Proving the ground-state spin of a seven-site cluster with 11 bonds as a site energy varies

The seven sites have one orbital each, and the 11 bonds are 1–2–3–4–5, 6–7, 1–7, 2–4, 2–5, 2–7, 4–6 and 4–7. The Hamiltonian is H = −t Σ hᵢⱼ + U Σ nᵢ↑nᵢ↓, where hᵢⱼ = Σσ (c†ᵢσ cⱼσ + h.c.) hops along a bond. Here t = 1 and U = 12, so energies are in units of t.

Let H(λ) be this Hamiltonian with the energy of sites 1 and 6 raised by λ. E(S) is the finite model's lowest energy with four electrons and total spin S. Which spin is lowest at each point of 0.5 ≤ λ ≤ 2?

Lower bounds are rounded down, intervals where the spin is proved are rounded inwards, and those that contain a crossing outwards. Percentages come from the printed intervals.

Values on a grid prove nothing in between, but each E is a minimum of functions linear in λ, and so is concave. It therefore lies above the chord through any two lower bounds, between their points, and below the straight line ⟨H(λ)⟩ of any one trial state, whose slope is that state's occupation of the shifted sites. The lower bounds below come from verified Cholesky factorizations (the numbers of multiplets are 196 for S = 0 and 210 for S = 1; 0.4 s in all), and the lines from the lowest state at each point, rounded upwards.

λ | E(0) ≥ | line above E(0) | E(1) ≥ | line above E(1) | other spins ≥
0.5 | −5.9044 | −6.4281 + 1.0477λ | −5.7694 | −6.4224 + 1.3063λ | −4.4414
1.2 | −5.2733 | −6.1899 + 0.764λ | −5.2410 | −5.8712 + 0.5253λ | −3.8504
1.34 | −5.1699 | −6.1263 + 0.7139λ | −5.1696 | −5.8317 + 0.4942λ | −3.7544
1.4 | −5.1276 | −6.098 + 0.6932λ | −5.1404 | −5.8142 + 0.4814λ | −3.7154
2 | −4.7683 | −5.7939 + 0.5129λ | −4.8866 | −5.6253 + 0.3694λ | −3.3882

The lines above E(0) from λ = 0.5 and 1.2 meet at λ ≈ 0.83962, at a height of −5.5484. The nearest rival chord, under E(1), is at −5.5130 there and clears both ends too, so S = 0 on that whole interval. Between λ = 1.2 and 1.34, the chord under E(1) minus the line −6.1899 + 0.764λ above E(0) goes from 0.0321 to −0.00346, which gives S = 0 from 1.2 up to 1.326. The points were chosen one at a time, each near the middle of a long stretch that was still open. Using every interval's chords and the lines from its two ends, they decide this much:

point added | proved | share of the range left open
0.5 and 2 | S = 0 on (0.5, 0.79); S = 1 on (1.7, 2) | 61%
1.2 | S = 0 on (0.5, 1.3); S = 1 on (1.51, 2) | 14%
1.4 | S = 0 on (0.5, 1.332); S = 1 on (1.349, 2) | 1.1%
1.34 | S = 0 on (0.5, 1.3403); S = 1 on (1.3421, 2) | 0.12%

The singlet and the triplet cross somewhere in 1.3403 ≤ λ ≤ 1.3421. At λ = 1.34 their lines' slopes are 0.7139 and 0.4942, so raising λ favours the triplet.